Bounding H² instead of H: the cluster model in a field on a triangle

Each site has a spin ½ with Pauli matrices X, Y, Z, and a string is a product of these. Enclose the lowest eigenvalue E₀ of
  (a) H = −2X₁Z₂Z₃ − 2Z₁X₂Z₃ − 2Z₁Z₂X₃ − X₁ − X₂ − 3X₃
  (b) H = −X₁Z₂Z₃ − Z₁X₂Z₃ − Z₁Z₂X₃ − X₁ − X₂ − X₃

Bounds are rounded outwards (lower ones down, upper ones up). Percentages come from the rounded numbers as printed.

(a) A sum Σ aP of mutually anticommuting strings squares to Σ a², so it is at least −√(Σ a²). Splitting the terms into such groups,
  −X₁ − 2Z₁Z₂X₃ ≥ −√(1 + 4) = −√5
  −X₂ − 2X₁Z₂Z₃ ≥ −√(1 + 4) = −√5
  −3X₃ − 2Z₁X₂Z₃ ≥ −√(9 + 4) = −√13
and E₀ ≥ −2√5 − √13 ≥ −8.0777.

In H², only commuting pairs leave cross terms:
  2(−2X₁Z₂Z₃)(−2Z₁X₂Z₃) = 8Y₁Y₂
  2(−2X₁Z₂Z₃)(−2Z₁Z₂X₃) = 8Y₁Y₃
  2(−2X₁Z₂Z₃)(−X₁) = 4Z₂Z₃
  2(−2Z₁X₂Z₃)(−2Z₁Z₂X₃) = 8Y₂Y₃
  2(−2Z₁X₂Z₃)(−X₂) = 4Z₁Z₃
  2(−2Z₁Z₂X₃)(−3X₃) = 12Z₁Z₂
  2(−X₁)(−X₂) = 2X₁X₂
  2(−X₁)(−3X₃) = 6X₁X₃
  2(−X₂)(−3X₃) = 6X₂X₃
So H² = 23 + 8Y₁Y₂ + 8Y₁Y₃ + 4Z₂Z₃ + 8Y₂Y₃ + 4Z₁Z₃ + 12Z₁Z₂ + 2X₁X₂ + 6X₁X₃ + 6X₂X₃.

Grouping again,
  2X₁X₂ + 4Z₁Z₃ + 8Y₂Y₃ ≤ √(4 + 16 + 64) = 2√21
  12Z₁Z₂ + 6X₂X₃ + 8Y₁Y₃ ≤ √(144 + 36 + 64) = 2√61
  8Y₁Y₂ + 6X₁X₃ + 4Z₂Z₃ ≤ √(64 + 36 + 16) = 2√29
Thus H² ≤ 23 + 2√21 + 2√29 + 2√61 and E₀ ≥ −7.6522.

For an upper bound, take the state (unnormalized, with Z = 1 on ↑):
  6|↑↑↑⟩ + 5|↑↑↓⟩ + 3|↑↓↑⟩ − 3|↑↓↓⟩ + 3|↓↑↑⟩ − 3|↓↑↓⟩ − 5|↓↓↑⟩ − 6|↓↓↓⟩ on sites 1, 2 and 3, with ⟨X₁⟩ = ⟨X₂⟩ = 6/79, ⟨X₃⟩ = 42/79, ⟨X₁Z₂Z₃⟩ = ⟨Z₁X₂Z₃⟩ = 66/79, ⟨Z₁Z₂X₃⟩ = 78/79
This gives ⟨H⟩ = −2·(66/79) − 2·(66/79) − 2·(78/79) − 6/79 − 6/79 − 3·(42/79) = −558/79 ≤ −7.0632.

Hence −7.6522 ≤ E₀ ≤ −7.0632, a gap of 8.3% of the trial energy's depth below the spectrum's mean (at 0). Numerically (uncertified) E₀ ≈ −7.0681, so the lower bound has over 99% of the slack.

(b) Grouping the terms,
  −X₁ − Z₁Z₂X₃ ≥ −√(1 + 1) = −√2
  −X₂ − X₁Z₂Z₃ ≥ −√(1 + 1) = −√2
  −X₃ − Z₁X₂Z₃ ≥ −√(1 + 1) = −√2
and E₀ ≥ −3√2 ≥ −4.2427.

The cross terms are
  2(−X₁Z₂Z₃)(−Z₁X₂Z₃) = 2Y₁Y₂
  2(−X₁Z₂Z₃)(−Z₁Z₂X₃) = 2Y₁Y₃
  2(−X₁Z₂Z₃)(−X₁) = 2Z₂Z₃
  2(−Z₁X₂Z₃)(−Z₁Z₂X₃) = 2Y₂Y₃
  2(−Z₁X₂Z₃)(−X₂) = 2Z₁Z₃
  2(−Z₁Z₂X₃)(−X₃) = 2Z₁Z₂
  2(−X₁)(−X₂) = 2X₁X₂
  2(−X₁)(−X₃) = 2X₁X₃
  2(−X₂)(−X₃) = 2X₂X₃
So H² = 6 + 2Y₁Y₂ + 2Y₁Y₃ + 2Z₂Z₃ + 2Y₂Y₃ + 2Z₁Z₃ + 2Z₁Z₂ + 2X₁X₂ + 2X₁X₃ + 2X₂X₃.

Grouping again,
  2X₁X₂ + 2Z₁Z₃ + 2Y₂Y₃ ≤ √(4 + 4 + 4) = 2√3
  2Z₁Z₂ + 2X₂X₃ + 2Y₁Y₃ ≤ √(4 + 4 + 4) = 2√3
  2Y₁Y₂ + 2X₁X₃ + 2Z₂Z₃ ≤ √(4 + 4 + 4) = 2√3
Thus H² ≤ 6 + 6√3 and E₀ ≥ −4.0488.

For an upper bound, take the state:
  5|↑↑↑⟩ + 3|↑↑↓⟩ + 3|↑↓↑⟩ + 3|↓↑↑⟩ on sites 1, 2 and 3, with ⟨X₁⟩ = ⟨X₂⟩ = ⟨X₃⟩ = ⟨X₁Z₂Z₃⟩ = ⟨Z₁X₂Z₃⟩ = ⟨Z₁Z₂X₃⟩ = 15/26
This gives ⟨H⟩ = −15/26 − 15/26 − 15/26 − 15/26 − 15/26 − 15/26 = −45/13 ≤ −3.4615.

Hence −4.0488 ≤ E₀ ≤ −3.4615, a gap of 17% of the trial energy's depth below the spectrum's mean (at 0). Numerically E₀ ≈ −3.4641, so the lower bound has over 99% of the slack.